Moment hierarchy for the transverse-field Ising antiferromagnet on the hexagonal pyrochlore lattice, J = (1, 1), h = 0.6

Spins 1/2 with Pauli matrices X, Y, Z sit on the infinite hexagonal pyrochlore lattice (corner-sharing tetrahedra on the sites of hexagonal diamond). Its 3D cell has eight sites (A1 to A6, B1, B2), and A2(1,1,0) is A2 shifted by (1,1,0) cells. Each cell's 24 bonds form two symmetry classes:
class 1, J₁ = 1: A1–A2, A1–A2(1,1,0), A1–A3, A1–A3(1,0,0), A2–A3, A2–A3(0,−1,0), A4–A5, A4–A5(0,1,0), A4–A6, A4–A6(1,1,0), A5–A6, A5–A6(1,0,0) (making sheets)
class 2, J₂ = 1: A1–B1(1,0,0), A1–B2, A2–B1(0,−1,0), A2–B2, A3–B1, A3–B2, A4–B1, A4–B2(0,1,1), A5–B1, A5–B2(0,0,1), A6–B1, A6–B2(−1,0,1) (making a connected net)
H = Σ J ZᵢZⱼ − h Σ Xᵢ counts each bond once, with h = 0.6. Bound the ground-state energy per site, e.

Bounds and proved ranges are rounded outwards (lower ends down, upper ends up), and a tiny safety margin can shift even round values. Gaps and percentages come from the printed numbers.

Let z₁, z₂ be the means of ⟨ZZ⟩ over each class and x(A), x(B) those of ⟨X⟩ over each letter's sites. Then e = 1.5 z₁ + 1.5 z₂ − 0.45 x(A) − 0.15 x(B). Squares give a first bound. Products are symmetrized, so that anticommuting strings cancel, and a string outside H is bounded by ±1.
Call A1 site 0 and A2, A3, A3(1,0,0), A2(1,1,0), B2, B1(1,0,0) sites 1 to 6, with T₁ = Z₀Z₁+Z₀Z₂+Z₀Z₃+Z₀Z₄, T₂ = Z₀Z₅+Z₀Z₆ and T₃ = X₀. For V = −2.92 − 0.68 T₁ − 0.68 T₂ + T₃,
  0 ≤ V² = 8.5264 + 3.9712 T₁ + 3.9712 T₂ − 5.84 T₃ + 0.4624 T₁² + 0.9248 T₁T₂ − 1.36 T₁T₃ + 0.4624 T₂² − 1.36 T₂T₃ + T₃².
On average T₁ = 4z₁, T₂ = 2z₂, T₃ = x(A), T₁² ≤ 12 + 4z₁, T₁T₂ ≤ 4 + 4z₂, T₁T₃ = 0, T₂² ≤ 4, T₂T₃ = 0 and T₃² = 1, so 17.7344 z₁ + 11.6416 z₂ − 5.84 x(A) ≥ −20.624.
Call B1 site 0 and A3, A4, A5, A6, A1(−1,0,0), A2(0,1,0) sites 1 to 6, with T₁ = Z₀Z₁+Z₀Z₂+Z₀Z₃+Z₀Z₄+Z₀Z₅+Z₀Z₆ and T₂ = X₀. For V = −2.92 − 0.68 T₁ + T₂,
  0 ≤ V² = 8.5264 + 3.9712 T₁ − 5.84 T₂ + 0.4624 T₁² − 1.36 T₁T₂ + T₂².
On average T₁ = 6z₂, T₂ = x(B), T₁² ≤ 24 + 12z₁, T₁T₂ = 0 and T₂² = 1, so 5.5488 z₁ + 23.8272 z₂ − 5.84 x(B) ≥ −20.624.
Multiplying by 0.07659 and 0.02553 and adding gives e ≥ −2.10613 + R, with the remainder R = 0.00007 z₁ + 0.00007 z₂ − 0.00272 x(A) − 0.00091 x(B) (rounded away from zero). Since z₁ ≥ −1, z₂ ≥ −1, x(A) ≤ 1 and x(B) ≤ 1, R ≥ −0.00377. So e ≥ −2.1099.

Any state bounds e from above. These repeat a unit along the given cell vectors, perhaps with commuting or disjoint gates on top, so that interval arithmetic can evaluate them on the infinite lattice.
optimized unit | repeated by | e ≤
eight unentangled spins | (1,0,0) (0,1,0) (0,0,1) | −1.09 + 10⁻⁶
eight spins with 24 commuting gates exp(−iθSᶻSᶻ), one a bond, in local axes | (1,0,0) (0,1,0) (0,0,1) | −1.0951
one 16-site cluster | (1,2,0) (1,1,−1) (1,0,0) | −1.0932
one 16-site and one 8-site cluster joined by six 4-site gates | (2,1,0) (1,2,0) (0,0,1) | −1.0963

The matrix ⟨P†Q⟩ over any list of operators is positive semidefinite in every state. A ground state averaged over symmetries keeps its energy, so entries can be equated under translations and 24 point operations, and many vanish or coincide by spin symmetries and time reversal. Optimizing over the remaining entries, or moments, is a semidefinite program, whose dual certificate is verified in interval arithmetic. Lists are centred on A1 and B1, with 1 included, and reach is the sum of an operator's sites' distances from the centre, in bonds. For example, with A1, A2, B2, A3 as sites 0 to 3, the matrix's real part includes
P \ Q | Z₀ | Z₁ | Z₂ | Z₃ | iY₀
Z₀ | 1 | z₁ | z₂ | z₁ | x(A)
Z₁ | z₁ | 1 | z₂ | z₁ | 0
Z₂ | z₂ | z₂ | 1 | z₂ | 0
Z₃ | z₁ | z₁ | z₂ | 1 | 0
iY₀ | x(A) | 0 | 0 | 0 | 1

rung | operators added (how many at each centre) | moments | e ≥ | relative gap to −1.0963 | uncertified z₁, z₂, x(A), x(B) | seconds
1 | X, Y, Z to reach 1 (21+21); H's own bond strings to reach 1 (6+6) | 36 | −1.1936 | 8.9% | −0.28, −0.28, 0.57, 0.57 | <0.1
2 | X, Y, Z to reach 2 (75+75); H's own bond strings to reach 4 (48+48) | 398 | −1.1801 | 7.6% | −0.28, −0.28, 0.55, 0.55 | 0.3
3 | other Pauli strings on bonds to reach 2 (96+96) | 1062 | −1.1417 | 4.1% | −0.27, −0.27, 0.53, 0.53 | 1
4 | H's own bond strings to reach 5 (102+102); other Pauli strings on bonds to reach 4 (384+384) | 4407 | −1.1355 | 3.6% | −0.27, −0.27, 0.53, 0.53 | 34

Starting from rung 3's −1.1417, each group of operators is either dropped or extended by one shell, and the extensions' gains were used to choose rung 4:
operators | e ≥ if dropped | next reach (how many) | moments | e ≥ if extended
X, Y, Z | −1.1640 | 3 (219+219) | 1810 | −1.1406
H's own bond strings | −1.1432 | 5 (102+102) | 1572 | −1.1417
other Pauli strings on bonds | −1.1801 | 3 (240+240) | 2448 | −1.1363
products of spins two steps apart | absent | 2 (243+243) | 3198 | −1.1377
Dropping other Pauli strings on bonds costs most, 0.0384 or 85% of that rung's gap. Of the extensions that were run, that of other Pauli strings on bonds gains most, 0.0054 or 12% of that rung's gap.

Rung 4 raises the −2.1099 worked out above to −1.1355, with a separate certificate that isn't printed. So −1.1355 ≤ e ≤ −1.0963, which is 0.0063 to 0.0455 below the unentangled state's −1.09. Minimizing and maximizing a mean under rung 3 and e ≤ −1.0963 bounds it too.
symmetry-averaged mean | rung 4, uncertified | best trial state | proved range
z₁ | −0.273 | −0.295 | −0.334 to −0.112
z₂ | −0.273 | −0.295 | −0.392 to −0.152
x(A) | 0.528 | 0.350 | not run
x(B) | 0.529 | 0.350 | 0.056 to 0.849
ZZ on A1–A6(1,0,0) (2 steps) | 0.076 | not run | −0.755 to 0.952
ZZ on A1–B1 (2 steps) | 0.082 | not run | −0.369 to 0.535
ZZ on A1–A5 (3 steps) | 0.003 | not run | −0.535 to 0.530
ZZ on A1–A1(0,1,0) (3 steps) | −0.003 | not run | not run
ZZ on A1–A6(1,1,0) (4 steps) | 0.053 | not run | not run

At other values of h, rung 3 and a state with commuting gates, its repeating unit and angles chosen afresh for each row, give these bounds, beside the rung's uncertified means:
h | e ≥ | e ≤ | relative gap | z₁ | z₂ | x(A) | x(B) | ZZ on A1–A6(1,0,0)
0 | −1.0001 | −0.9999 | 0.020% | −0.33 | −0.33 | 0.00 | 0.00 | 0.09
0.2 | −1.0117 | −1.0100 | 0.17% | −0.33 | −0.33 | 0.13 | 0.13 | 0.09
0.4 | −1.0555 | −1.0409 | 1.4% | −0.31 | −0.31 | 0.32 | 0.32 | 0.10
0.8 | −1.2628 | −1.1779 | 7.2% | −0.24 | −0.24 | 0.67 | 0.67 | 0.07
1 | −1.4058 | −1.3378 | 5.1% | −0.22 | −0.22 | 0.75 | 0.75 | 0.06
1.4 | −1.7283 | −1.6885 | 2.4% | −0.18 | −0.18 | 0.85 | 0.85 | 0.04